Slowest relaxation of a stirred mixture of 5 species

N particles react by
2A ⇌ 2B, k = 1 forward, 1 back
A + B ⇌ 2B, k = 1 forward, 1 back
A + C ⇌ B + C, k = 1 forward, 1 back
A + D ⇌ B + E, k = 1 forward, 1 back
A + E ⇌ 2C, k = 9 forward, 1 back
B + D ⇌ B + E, k = 1 forward, 1 back
2D ⇌ D + E, k = 1 forward, 1 back
2D ⇌ 2E, k = 1 forward, 1 back
at rates k·nn′/N, or k·n(n − 1)/N for like reactants. Bound the master equation's least nonzero decay rate Δ, over all compositions, as N → ∞.

All bounds are rounded outwards (lower ones down, upper ones up). The percentage width comes from the printed bounds.

Write dp/dt = −Hp/N. Detailed balance holds at A:B:C:D:E = 1:1:3:1:1, so H is similar to a sum of positive terms hᵢⱼ, one for each pair of particles. It conserves n(C) + 2n(D) + 2n(E). Two particles: H = [[2,0,−2], [0,1,−2], [−2,−1,4]] on AA,AB,BB; H = [[1,−1], [−1,1]] on AC,BC; H = [[1,0,−1], [0,1,−1], [−1,−1,2]] on AD,BD,BE; H = [[9,−2], [−9,2]] on AE,CC; H = [[4,−1,−2], [−2,1,0], [−2,0,2]] on DD,DE,EE; and H = 0 on any other pair. So a pair term has norm 11.

Upper bounds. The fractions obey a′ = −2a² − ab − ac − ad − 9ae + 3b² + bc + be + c², b′ = 2a² + ab + ac + ad − 3b² − bc − be, c′ = 18ae − 2c², d′ = −ad − bd + 2be − 3d² + de + 2e², e′ = ad − 9ae + bd − 2be + c² + 3d² − de − 2e². Near an equilibrium, linear observables are eigenfunctions up to an error of order 1/√N, so each nonzero eigenvalue x of the linearized dynamics is at least Δ. Among the species present, its matrix is minus the Jacobian. For absent species it is instead minus the rate matrix of one such particle in that background, which counts as lost when a reaction leaves two of them. A search for equilibria with low x gave these examples. By composition A:B:C:D:E,
1:1:0:0:0 has [[5,−5,0,0,0], [−5,5,0,0,0], [0,0,0,0,0], [0,0,0,2,−2], [0,0,0,−2,11]]/2, x²(x − 5)(2x² − 13x + 9) = 0, so Δ ≤ (13 − √97)/4 ≤ 0.7878.
0:0:0:1:1 has [[10,−1,0,0,0], [−1,1,0,0,0], [0,0,0,0,0], [0,0,0,5,−5], [0,0,0,−5,5]]/2, x²(x − 5)(4x² − 22x + 9) = 0, so Δ ≤ (11 − √85)/4 ≤ 0.4452.
1:1:18:36:36 has [[383,−59,−36,1,8], [−59,59,0,−1,1], [−648,0,72,0,−18], [36,−36,0,182,−182], [288,36,−36,−182,191]]/92, x²(194672x³ − 1876892x² + 5011976x − 2552427) = 0, so Δ ≤ 0.6623.
1:1:3:1:1 has [[18,−9,−6,1,8], [−9,9,0,−1,1], [−18,0,12,0,−18], [1,−1,0,7,−7], [8,1,−6,−7,16]]/7, x²(49x³ − 434x² + 1082x − 744) = 0, so Δ ≤ 1.147.
1:1:6:4:4 has [[51,−15,−12,1,8], [−15,15,0,−1,1], [−72,0,24,0,−18], [4,−4,0,22,−22], [32,4,−12,−22,31]]/16, x²(1024x³ − 9152x² + 22976x − 15159) = 0, so Δ ≤ 1.042.

Lower bounds. H² sums products of pair terms that coincide (≥ 0), share one particle (T) or are disjoint (R ≥ 0). If T + tR ≥ κH for n particles and some fixed t, averaging over the n-subsets of N particles gives T + tR(n − 3)/(N − 3) ≥ κH(N − 2)/(n − 2). For large N the left side is at most H², so Δ ≥ κ/(n − 2). For n = 3, κ is the least generalized eigenvalue away from the zero mode. On the worst classes of connected states on which H acts, leaving out repeated spectra:
AAC,ABC,BBC: H = [[4,−1,−2], [−2,3,−4], [−2,−2,6]], T = [[10,−3,−4], [−6,12,−18], [−4,−9,22]], 5κ² − 33κ + 51 = 0, κ = (33 − √69)/10
AAD,AAE,ABD,ABE,ACC,BBD,BBE,BCC: H = [[4,0,0,−1,0,−2,0,0], [0,20,0,0,−2,0,−2,0], [0,0,3,−1,0,−2,−2,0], [−2,0,−1,12,0,0,−2,−2], [0,−18,0,0,4,0,0,−2], [−2,0,−1,0,0,6,−2,0], [0,−2,−1,−1,0,−2,8,0], [0,0,0,−9,−2,0,0,4]], T = [[10,0,0,−13,0,−8,6,2], [0,234,2,0,−26,4,−44,4], [0,4,7,−10,0,−6,−10,2], [−26,0,−10,59,4,10,−28,−10], [0,−234,0,18,30,0,36,−12], [−8,4,−3,5,0,20,−20,0], [6,−44,−5,−14,4,−20,42,2], [18,36,9,−45,−12,0,18,12]], 135κ⁷ − 3290κ⁶ + 23307κ⁵ − 14227κ⁴ − 447228κ³ + 1800589κ² − 2623798κ + 1296144 = 0, κ = −4.657
ACD,ACE,BCD,BCE,CCC: H = [[2,0,−1,−1,0], [0,10,0,−1,−6], [−1,0,2,−1,0], [−1,−1,−1,3,0], [0,−9,0,0,6]], T = [[2,1,−2,−1,0], [1,54,1,−11,−30], [−2,1,2,−1,0], [−1,−11,−1,4,6], [0,−45,0,9,24]], (3κ − 4)(κ³ − 4κ² − 11κ + 8) = 0, κ = −2.299
ADD,ADE,AEE,BDD,BDE,BEE,CCD,CCE: H = [[6,−1,−2,0,−1,0,0,0], [−2,11,0,0,0,−2,−2,0], [−2,0,20,0,0,0,0,−2], [0,0,0,6,−2,−2,0,0], [−2,0,0,−4,4,−2,0,0], [0,−1,0,−2,−1,6,0,0], [0,−9,0,0,0,0,2,0], [0,0,−18,0,0,0,0,2]], T = [[18,−12,−40,2,−7,4,2,4], [−24,39,0,4,3,−28,−4,0], [−40,0,234,0,2,0,0,−22], [2,2,0,22,−10,−8,0,0], [−14,3,4,−20,17,−10,0,0], [4,−14,0,−8,−5,24,2,0], [18,−18,0,0,0,18,0,0], [36,0,−198,0,0,0,0,18]], 9κ⁷ − 175κ⁶ + 637κ⁵ + 3747κ⁴ − 21715κ³ − 5802κ² + 148617κ − 163782 = 0, κ = −3.938
CDD,CDE,CEE: H = [[4,−1,−2], [−2,1,0], [−2,0,2]], T = [[0,0,0], [0,0,0], [0,0,0]], κ² = 0, κ = 0
That proves nothing.
For n = 4, t = 1, κ is the least generalized eigenvalue away from the zero mode. On the worst classes of connected states on which H acts, leaving out repeated spectra:
AAAC,AABC,ABBC,BBBC: H = [[9,−1,−2,0], [−3,7,−4,−6], [−6,−4,9,−9], [0,−2,−3,15]], T + R = [[66,−10,−20,24], [−30,60,−30,−60], [−60,−30,102,−156], [24,−20,−52,192]], 44κ³ − 1277κ² + 11714κ − 34320 = 0, κ = 6.574
the 11 states connected to AAAD: κ = −3.562
the 8 states connected to AACD: κ = −2.970
the 14 states connected to AADD: κ = −3.485
the 8 states connected to ACDD: κ = −2.751
the 11 states connected to ADDD: κ = −2.925
CDDD,CDDE,CDEE,CEEE: H = [[12,−2,−2,0], [−6,6,−2,−6], [−6,−2,4,0], [0,−2,0,6]], T + R = [[102,−22,−16,12], [−66,36,−2,−36], [−48,−2,18,0], [12,−12,0,24]], 3κ³ − 48κ² + 225κ − 320 = 0, κ = 2.818
That proves nothing.

Lower bounds on Δ as n grows. Knabe's version uses only the n-particle gap ε and the pair term's norm, and the other columns are κ/(n − 2):
n | largest matrix | gap ε of H ≥ | Knabe (ε − 11)/(n − 2) | t = 0 | t = 1 | t = 100 | seconds
3 | 8 | 0.1934 | none | fails (≈ −4.7) | fails (≈ −4.7) | fails (≈ −4.7) | 0.04
4 | 14 | 0.7406 | none | fails (≈ −2.4) | fails (≈ −1.8) | fails (≈ −0.79) | 0.05
5 | 20 | 1.556 | none | fails (≈ −1.5) | fails (≈ −0.84) | fails (≈ −0.23) | 0.06
7 | 40 | 2.723 | none | fails (≈ −0.71) | fails (≈ −0.17) | 0.222 | 0.1
10 | 91 | 4.076 | none | fails (≈ −0.19) | 0.0880 | 0.392 | 0.3
15 | 240 | 6.313 | none | 0.0698 | 0.235 | 0.424 | 3

So 0.424 ≤ Δ ≤ 0.4452, a width of 4.8% of the upper bound. A worst state (uncertified) at n = 15, t = 100 has mean composition ≈0:6:<1:47:47%, against 0:0:0:50:50% for the best equilibrium above.